The first gap of a non-separable three-dimensional optical lattice, without searching the zone

An atom in the infinite continuum has H = −(∂x² + ∂y² + 2∂z²) + V, of period 2π in each coordinate, with

V = −1.5 C₁ − 1.5 C₂ − 1.5 C₃ + 0.6 C₄ − 0.3 C₅ − 0.5 C₆ − 0.3 C₇
C₁ = cos x
C₂ = cos y
C₃ = cos z
C₄ = cos x cos z
C₅ = cos y cos z
C₆ = cos x cos y cos z
C₇ = cos 2x cos y cos z

All quantities are dimensionless, and Eₙ(k) is the nth Bloch level. Bound Δ = min E₂(k) − max E₁(k).

Bounds are rounded outwards (lower ones down, upper ones up). Percentages and bounds on Δ come from the printed numbers.

First compare with separable potentials. For factors in [−1, 1], a product falls short of 1 by at most the sum of their shortfalls, and is at most the mean of their squares. Both bounds are exact at the origin:

−1 + cos x + cos z ≤ C₄ ≤ 1/2 + (1/4) cos 2x + (1/4) cos 2z
−1 + cos y + cos z ≤ C₅ ≤ 1/2 + (1/4) cos 2y + (1/4) cos 2z
−2 + cos x + cos y + cos z ≤ C₆ ≤ 1/2 + (1/6) cos 2x + (1/6) cos 2y + (1/6) cos 2z
−2 + cos 2x + cos y + cos z ≤ C₇ ≤ 1/2 + (1/6) cos 4x + (1/6) cos 2y + (1/6) cos 2z
V ≥ V₋ = −1.15 − 0.9 cos x − (1/12) cos 2x − 0.05 cos 4x − 1.5 cos y − (5/24) cos 2y − 0.9 cos z − (5/24) cos 2z
V ≤ V₊ = 2.2 − 2 cos x − 0.15 cos 2x − 2.6 cos y − 2.6 cos z + 0.15 cos 2z

Their bands are sums of one-dimensional bands, whose edges are periodic or antiperiodic levels. Leaving out the constants:

axis | V₋: band 1 starts above | V₋: band 2 starts above | V₊: band 1 ends below
x | −0.334 | 0.595 | −1.115
y | −0.768 | 0.697 | −1.525
z | −0.204 | 0.914 | −1.072

So E₁ ≤ 2.2 − 1.115 − 1.525 − 1.072 = −1.512 and, exciting along x, E₂ ≥ −1.15 + 0.595 − 0.768 − 0.204 = −1.527. These bounds overlap, so they don't decide whether there is a gap.

Next put walls at x, y, z = ±π. Every Bloch state is allowed by free (Neumann) walls, and every state within hard (Dirichlet) walls obeys any Bloch condition. So at all k, E₂ is at least the second free level N₂, and E₁ at most the first hard level D₁. The box's states separate by parity. Term by term V ≥ −(1.5×1 + 1.5×1 + 1.5×1 + 0.6×1 + 0.3×1 + 0.5×1 + 0.3×1) = −6.2, and subdividing the cell proves V ≥ v = −5.01.

The factor cosⁿ(x/2) vanishes on the walls, and has ⟨−∂x²⟩ = n²/(8n − 4) and ⟨cos hx⟩ = n!²/[(n − h)!(n + h)!]. The product with n = 3, 3 and 2 has kinetic energy 9/20 + 9/20 + 2/3, and ⟨C₁⟩ = 3/4, ⟨C₂⟩ = 3/4, ⟨C₃⟩ = 2/3, ⟨C₄⟩ = 1/2, ⟨C₅⟩ = 1/2, ⟨C₆⟩ = 3/8 and ⟨C₇⟩ = 3/20. So D₁ ≤ −1.765, which with the bound from V₋ gives Δ ≥ 0.238.

N₂ is the least of the second all-even free level and the other parities' lowest ones.

In large bases of sines and cosines, Ritz's method and a Schur complement, with V ≥ −5.01 on the omitted functions, give:

walls | first function | its energy | lowest level | second level
free | 1 | 0 | [−1.948, −1.947] | [0.124, 0.125]
free | sin(z/2) | 1.25 | [−0.321, −0.320] | –
free | sin(y/2) | 1 | [−0.388, −0.387] | –
free | sin(x/2) | 1 | [−0.63102, −0.63101] | –
free | sin(y/2) sin(z/2) | 2.175 | [0.853, 0.854] | –
free | sin(x/2) sin(z/2) | 2.4 | [1.032, 1.033] | –
free | sin(x/2) sin(y/2) | 2 | [0.766, 0.767] | –
free | sin(x/2) sin(y/2) sin(z/2) | 3.3875 | [2.325, 2.326] | –
hard | cos(x/2) cos(y/2) cos(z/2) | −1.2375 | [−1.83572, −1.83571] | –

So N₂ ≥ −0.63102, from the sin(x/2) level, D₁ ≤ −1.83571, and Δ ≥ 1.20469. Conversely, E₂ ≤ −0.63101 at k = (1/2, 0, 0) and E₁ ≥ −1.83572 at (1/2, 1/2, 1/2), so Δ ≤ 1.20471. Reflected in the walls, a box's states are Bloch states, and here the walls lose nothing within the precision. Smaller bases, with at least one function for each level, fall short of that upper bound on Δ as follows.

kinetic energy up to | free functions | N₂ ≥ | D₁ ≤ | Δ ≥ | relative shortfall | time
1 | 10 | −4.09 | −1.23 | −2.86 | 337% | 0.2 s
2.5 | 26 | −2.69 | −1.23 | −1.46 | 221% | 0.3 s
5 | 59 | −1.03 | −1.77 | 0.74 | 39% | 0.1 s
10 | 138 | −0.6327 | −1.8316 | 1.1989 | 0.48% | 0.2 s
20 | 343 | −0.63103 | −1.83569 | 1.20466 | 0.0042% | 0.2 s

Moving one pair of walls to 0 and 2π gives N₂ ≥ −1.934 and D₁ ≤ −0.533 for x; N₂ ≥ −1.941 and D₁ ≤ −0.217 for y; N₂ ≥ −1.856 and D₁ ≤ −0.29 for z. Each of these fails to separate the bands.